Ising model on the kagome bilayer, with J₁, J₁′, J₂, J₃ and J₄″

The infinite kagome bilayer consists of the integer points (x, y, z) with z = 0 or 1, and x and y not both even, with metric R² = x² + xy + y² + z². Each site has a spin σ = ±1, and H = Σ J σᵢσⱼ, counting each pair once, with couplings labelled by symmetry class.

class | R² | example | pairs per site
1 | 1 | (1,0,0) to (0,1,0), Δz = 0 | 2
1′ | 1 | (1,0,0) to (1,0,1), Δz = ±1 | 1/2
2 | 2 | (0,1,0) to (1,0,1) | 2
3 | 3 | (−1,0,0) to (0,1,0) | 2
4″ | 4 | (−1,0,0) to (1,0,0) | 1

Bound the ground-state energy per site, E₀, for (J₁, J₁′, J₂, J₃, J₄″) = (3, 1, 2, −1, −1), (3, 2, 2, 2, 2), (−6, 4, 1, 3, 1) and (−20, −16, −6, 5, 15).

With spatial averages C = ⟨σᵢσⱼ⟩, the energy per site is E = 2J₁C₁ + (1/2)J₁′C₁′ + 2J₂C₂ + 2J₃C₃ + J₄″C₄″. An inequality that holds in every state of a small cluster can be averaged over all the cluster's symmetry images. That makes it a linear constraint on these moments in any configuration, periodic or not. Below, a, b, c, … are the values on a cluster's sites, in order, and brackets give the classes of their pairs. Each step adds a constraint that the last optimum violates, and minimizes E again. The steps were picked from a wider search, with the final certificate known.

For (3, 1, 2, −1, −1), E = 6C₁ + (1/2)C₁′ + 4C₂ − 2C₃ − C₄″. Term by term, E ≥ −27/2 at the moments (C₁, C₁′, C₂, C₃, C₄″) = (−1, −1, −1, 1, 1).
On the triangle a (1,0,0), b (0,1,0), c (1,1,1) [ab in class 1; ac, bc in 2], ⟨(a+b+c)²⟩ = 3 + 2C₁ + 4C₂ ≥ 1, as the sum is odd, so L₁ = 1 + C₁ + 2C₂ ≥ 0. It was −2 at the last optimum; now linear programming gives E ≥ −19/2 at (−1, −1, 0, 1, 1).
On the equilateral triangle a (1,0,0), b (0,1,0), c (1,1,0) [all pairs in class 1], (a+b+c)² ≥ 1 gives L₂ = 1 + 3C₁ ≥ 0. It was −2; now E ≥ −41/6 at (−1/3, −1, −1/3, 1, 1).
On (−1,0,0), (1,0,0), (0,1,0) [bc in 1; ac in 3; ab in 4″], (b+c−a)² ≥ 1 gives L₃ = 1 + C₁ − C₃ − C₄″ ≥ 0. It was −4/3; now E ≥ −11/2 at (−1/3, −1, −1/3, 1, −1/3).
On (1,0,0), (0,1,0), (1,0,1) [ab in 1; ac in 1′; bc in 2], (a+b+c)² ≥ 1 gives L₄ = 1 + C₁ + C₁′ + C₂ ≥ 0. It was −2/3; now E ≥ −31/6 at (−1/3, −1/3, −1/3, 1, −1/3).
On a (1,0,0), b (0,1,0), c (1,1,0), d (1,0,1), e (0,1,1) [ab, ac, bc, de in 1; ad, be in 1′; ae, bd, cd, ce in 2], ⟨(a+b+c+d+e)²⟩ = 5 + 8C₁ + 4C₁′ + 8C₂ ≥ 1, so L₅ = 1 + 2C₁ + C₁′ + 2C₂ ≥ 0. It was −2/3; now E ≥ −29/6 at (−1/3, 1/3, −1/3, 1, −1/3).
The certificate is E + 29/6 = (3/2)L₁ + (5/6)L₂ + L₃ + (1/2)L₅ + (1 − C₃), in which no term is negative. From above, a search of periodic cells suggests σ = −1 only where 2x − 2y + z ≡ 0, 1, 4 mod 6 (18-site cell). Per cell 24 of 36, 3 of 9, 24 of 36, 0 of 36 and 12 of 18 pairs are antiparallel, which matches the optimum, so E₀ = −29/6.
Relative to the ordering energy (a uniformly random configuration’s energy minus this one’s), 29/6, the gap went 179%, 97%, 41%, 14%, 6.9%, 0, and dropping one constraint reopens it to 21% (L₁), 34% (L₂), 28% (L₃) or 6.9% (L₅). For general couplings the multipliers are (2J₂ − J₁′)/2 on L₁, (4J₁ − J₁′ − 2J₂ + 2J₄″)/6 on L₂, −J₄″ on L₃, J₁′/2 on L₅ and J₄″ − 2J₃ on (1 − C₃). Varying J₄″ alone, the proof holds for −2 ≤ J₄″ ≤ 0. Below −2 the structure is beaten by σ = −1 only at (1,0,0), (1,0,1), (1,1,1), with periods (2,0,0), (0,2,0) (6-site cell), with moments (−1/3, 1/3, −1/3, −1/3, 1).

For (3, 2, 2, 2, 2), E = 6C₁ + C₁′ + 4C₂ + 4C₃ + 2C₄″. With L₁ to L₅, E ≥ −9 at (−1/3, 1/3, −1/3, −1, −1).
On (1,0,0), (−1,1,0), (0,1,1) [ac, bc in 2; ab in 3], (a+b+c)² ≥ 1 gives L₆ = 1 + 2C₂ + C₃ ≥ 0. It was −2/3; now E ≥ −25/3 at (−1/3, −1/3, 0, −1, −1).
On the sites of L₃, (a+b+c)² ≥ 1 gives L₇ = 1 + C₁ + C₃ + C₄″ ≥ 0. It was −4/3; now E ≥ −17/3 at (−1/3, −1/3, 0, −1, 1/3).
On (1,−1,0), (−1,0,0), (0,1,0) [all pairs in class 3], (a+b+c)² ≥ 1 gives L₈ = 1 + 3C₃ ≥ 0. It was −2; now E ≥ −5 at (−1/3, 1/3, −1/3, −1/3, −1/3).
On a (0,−1,0), b (−1,0,0), c (1,0,0), d (−1,1,0), e (0,1,0) [ab, bd, ce, de in 1; ac, ad, be, cd in 3; ae, bc in 4″], ⟨(a+b+c+d+e)²⟩ = 5 + 8C₁ + 8C₃ + 4C₄″ ≥ 1, so L₉ = 1 + 2C₁ + 2C₃ + C₄″ ≥ 0. It was −2/3; now E ≥ −4 at (0, 0, −1/2, 0, −1).
The certificate is E + 4 = (1/2)L₁ + L₅ + (1/2)L₆ + (7/4)L₉ + (1/4)(1 + C₄″). Take σ = −1 only at (1,0,0), (0,1,0), (1,2,0), (1,3,0), (2,3,0), (3,3,0), (3,0,1), (0,1,1), (2,1,1), (3,1,1), (1,2,1), (3,3,1), with periods (4,0,0), (0,4,0) (24-site cell). Per cell 24 of 48, 6 of 12, 36 of 48, 24 of 48 and 24 of 24 pairs are antiparallel, which matches the optimum, so E₀ = −4.
Relative to the ordering energy, 4, the gap went 125%, 108%, 42%, 25%, 0, and dropping one constraint reopens it to 8.3% (L₁), 13% (L₅), 8.3% (L₆) or 25% (L₉). The simpler choice of σ = −1 only at (0,1,0), (1,1,0), (0,3,0), (0,1,1), (0,3,1), (1,3,1), with periods (2,0,0), (−2,4,0) (12-site cell) has moments (−1/3, 1/3, −1/3, −1/3, 1/3), so the certificate's nonzero term is 1 + C₄″ = 4/3, and it lies (1/4)·(4/3) = 1/3 above the lower bound.

For (−6, 4, 1, 3, 1), E = −12C₁ + 2C₁′ + 2C₂ + 6C₃ + C₄″. With L₁ to L₉, E ≥ −53/3 at (1, −1, −1/3, −1/3, −1).
On (1,0,0), (−1,1,0), (0,1,0) [ac, bc in 1; ab in 3], (a+b−c)² ≥ 1 gives L₁₀ = 1 − 2C₁ + C₃ ≥ 0. It was −4/3; now E ≥ −11 at (1, −1, −1, 1, −1).
On the sites of L₃, (a+b−c)² ≥ 1 gives L₁₁ = 1 − C₁ − C₃ + C₄″ ≥ 0. It was −2; now E ≥ −29/3 at (1/3, −1, −1/3, −1/3, −1).
The certificate is E + 29/3 = L₆ + (17/3)L₁₀ + (2/3)L₁₁ + 2(1 + C₁′) + (1/3)(1 + C₄″). Take σ = −1 only at (1,0,0), (0,1,0), (1,1,0), (2,1,0), (3,1,0), (1,2,0), (3,0,1), (3,2,1), (0,3,1), (1,3,1), (2,3,1), (3,3,1), with periods (4,0,0), (0,4,0) (24-site cell). Per cell 16 of 48, 12 of 12, 32 of 48, 32 of 48 and 24 of 24 pairs are antiparallel, which matches the optimum, so E₀ = −29/3.
Relative to the ordering energy, 29/3, the gap went 83%, 14%, 0, and dropping one constraint reopens it to 76% (L₁₀) or 14% (L₁₁). Dropping just L₆ costs nothing. As C₁ = 1/3 − (1/3)L₁₀ − (1/3)L₁₁ + (1/3)(1 + C₄″), any configuration within ε of E₀ has 1/3 − (1/2)ε ≤ C₁ ≤ 1/3 + ε.

For (−20, −16, −6, 5, 15), E = −40C₁ − 8C₁′ − 12C₂ + 10C₃ + 15C₄″. With L₁ to L₁₁, E ≥ −155/3 at (1/3, 1, 1, −1/3, −1).
On the sites of L₆, (a+b−c)² ≥ 1 gives L₁₂ = 1 − 2C₂ + C₃ ≥ 0. It was −4/3; now E ≥ −131/3 at (1/3, 1, 1/3, −1/3, −1).
The certificate is E + 131/3 = (44/3)L₁₀ + (32/3)L₁₁ + 6L₁₂ + 8(1 − C₁′) + (13/3)(1 + C₄″). Take σ = −1 only at (1,0,0), (0,1,0), (1,1,0), (2,1,0), (3,1,0), (1,2,0), (1,0,1), (0,1,1), (1,1,1), (2,1,1), (3,1,1), (1,2,1), with periods (4,0,0), (0,4,0) (24-site cell). Per cell 16 of 48, 0 of 12, 16 of 48, 32 of 48 and 24 of 24 pairs are antiparallel, which matches the optimum, so E₀ = −131/3.
Relative to the ordering energy, 131/3, the gap went 18%, 0, and dropping one constraint reopens it to 38% (L₁₀), 49% (L₁₁) or 18% (L₁₂). For general couplings the multipliers are (J₂ + 2J₃ − 2J₁)/3 on L₁₀, (−2J₁ − 2J₂ − 4J₃)/3 on L₁₁, −J₂ on L₁₂, −J₁′/2 on (1 − C₁′) and (2J₁ + 2J₂ + 4J₃ + 3J₄″)/3 on (1 + C₄″). Varying J₃ alone, the proof holds for 7/4 ≤ J₃ ≤ 13. Below 7/4 the structure is beaten by σ = +1 everywhere, with moments (1, 1, 1, 1, 1).

The searches whose results were kept took 0.8 s.